Consistent marginals for the spin-1 XY chain with single-ion anisotropy and a field along z

Each site n ∈ ℤ has a spin Sₙ of length 1 (ħ = 1), and

H = Σₙ [SˣₙSˣₙ₊₁ + 0.5 SʸₙSʸₙ₊₁ − 0.25 (Sᶻₙ)² − Sᶻₙ].

Bound the ground-state energy per site, e, by requiring a cluster's density matrix to look translation invariant.

Gaps and percentages come from the printed, rounded numbers.

On S₁S₂S₃, sharing each term equally among its copies gives

K = (1/2) (Sˣ₁Sˣ₂ + Sˣ₂Sˣ₃) + (1/4) (Sʸ₁Sʸ₂ + Sʸ₂Sʸ₃) − (1/12) [(Sᶻ₁)² + (Sᶻ₂)² + (Sᶻ₃)²] − (1/3) (Sᶻ₁ + Sᶻ₂ + Sᶻ₃),

whose translates add up to H. The sectors of K begin at −1.434 for even parity of the number of steps down from all spins up and −1.44441 for odd. So e ≥ −1.4445 (bounds are verified and rounded outwards). Averaged over translations, the true state has the same reduced density matrix (marginal) on S₁S₂ and S₂S₃, and minimizing ⟨K⟩ under that condition raises the bound to −1.4194. To see what matters, each row below requires one more operator to have the same mean on all its copies in the cluster. Each was picked for its gain and simplicity, from up to 13 tried at that step.

operator | copies' means in the previous optimal density matrix | e ≥ | part of the full gain so far
Sᶻₙ | 0.64, 0.40, 0.64 | −1.4204 | 96%
(Sᶻₙ)² | 0.630, 0.612, 0.630 | −1.4198 | 98%

The multipliers of these conditions add terms that cancel between translates. Rounded, they give the certificate

K′ = 0.5 Sˣ₁Sˣ₂ + 0.5 Sˣ₂Sˣ₃ + 0.25 Sʸ₁Sʸ₂ + 0.25 Sʸ₂Sʸ₃ − 0.05 (Sᶻ₁)² − 0.15 (Sᶻ₂)² − 0.05 (Sᶻ₃)² − 0.25 Sᶻ₁ − 0.5 Sᶻ₂ − 0.25 Sᶻ₃.

The sectors of K′ begin at −1.413 for even parity and −1.41982 for odd. So e ≥ −1.4199. The last row's −1.4198 uses the multipliers before rounding, and the full −1.4194 uses all the conditions, in separate certificates.

On S₁…S₄, equal shares give −1.44222, and equal marginals on S₁S₂S₃ and S₂S₃S₄ give −1.41573.

operator | copies' means in the previous optimal density matrix | e ≥ | part of the full gain so far
Sᶻₙ | 0.70, 0.44, 0.44, 0.70 | −1.41678 | 96%
(Sᶻₙ)²(Sᶻₙ₊₁)² | 0.406, 0.387, 0.406 | −1.41626 | 98%

Rounded, the multipliers of these conditions give

K″ = 0.34 Sˣ₁Sˣ₂ + 0.32 Sˣ₂Sˣ₃ + 0.34 Sˣ₃Sˣ₄ + 0.16 Sʸ₁Sʸ₂ + 0.18 Sʸ₂Sʸ₃ + 0.16 Sʸ₃Sʸ₄ − 0.06 (Sᶻ₁)² − 0.065 (Sᶻ₂)² − 0.065 (Sᶻ₃)² − 0.06 (Sᶻ₄)² − 0.16 Sᶻ₁ − 0.34 Sᶻ₂ − 0.34 Sᶻ₃ − 0.16 Sᶻ₄ + 0.02 (Sᶻ₁)²(Sᶻ₂)² − 0.04 (Sᶻ₂)²(Sᶻ₃)² + 0.02 (Sᶻ₃)²(Sᶻ₄)².

The sectors of K″ begin at −1.415 for even parity and −1.416401 for odd. So e ≥ −1.41641. The last row's −1.41626 uses the multipliers before rounding, and the full −1.41573 uses all the conditions, in separate certificates.

Matrix-product states of bond dimension χ give e ≤ −1.41471 (χ = 2) and −1.41472 (χ = 4 to 32). The best product state found has −1.41257, so the correlation energy is about 0.00215. The table's three lower bounds impose no condition, equal means for the terms of H, and equal marginals. The gap from the third to −1.41472 is given relative to the correlation energy.

cluster | states | no condition | terms of H | marginals | gap | time
S₁S₂ | 9 | −1.435 | −1.435 | −1.435 | 943% | 0.4 s
S₁S₂S₃ | 27 | −1.4445 | −1.4198 | −1.4194 | 218% | 0.04 s
S₁…S₄ | 81 | −1.44222 | −1.4161 | −1.41573 | 47% | 0.06 s
S₁…S₅ | 243 | −1.441 | −1.41514 | −1.41492 | 9.3% | 2 s

Hence −1.41492 ≤ e ≤ −1.41472. The lower bound comes from the marginals on S₁…S₅, by a separate certificate that is not printed. On S₁…S₅, operators outside H close 52% of the gap left at −1.41514.

uncertified mean | optimum on 3 spins | on 5 | trial state
SˣₙSˣₙ₊₁ | −0.680 | −0.683 | −0.685
SʸₙSʸₙ₊₁ | −0.088 | −0.030 | −0.030
(Sᶻₙ)² | 0.625 | 0.663 | 0.663
Sᶻₙ | 0.539 | 0.551 | 0.549

The optimum has entropy under 0.01 bits on S₁S₂S₃ but 0.96 on S₁S₂, a drop that no translation-invariant state can have. On S₁…S₅ the drop is 0.93 bits.

With coefficient g on O = Sᶻₙ, equal marginals within S₁…S₄ and freshly optimized trial states with χ ≤ 16 give:

g | e ≥ | e ≤ | product state | gap | ⟨O⟩ at the optimum | in the trial state
−0.25 | −1.16692 | −1.16600 | −1.14662 | 4.7% | 0.122 | 0.128
−0.5 | −1.21530 | −1.21440 | −1.19976 | 6.1% | 0.256 | 0.260
−1 | −1.41573 | −1.41472 | −1.41257 | 47% | 0.552 | 0.549
−1.5 | −1.7916 | −1.7830 | −1.7682 | 58% | 0.918 | 0.939
−2 | −2.2714 | −2.2685 | −2.2500 | 16% | 0.980 | 0.986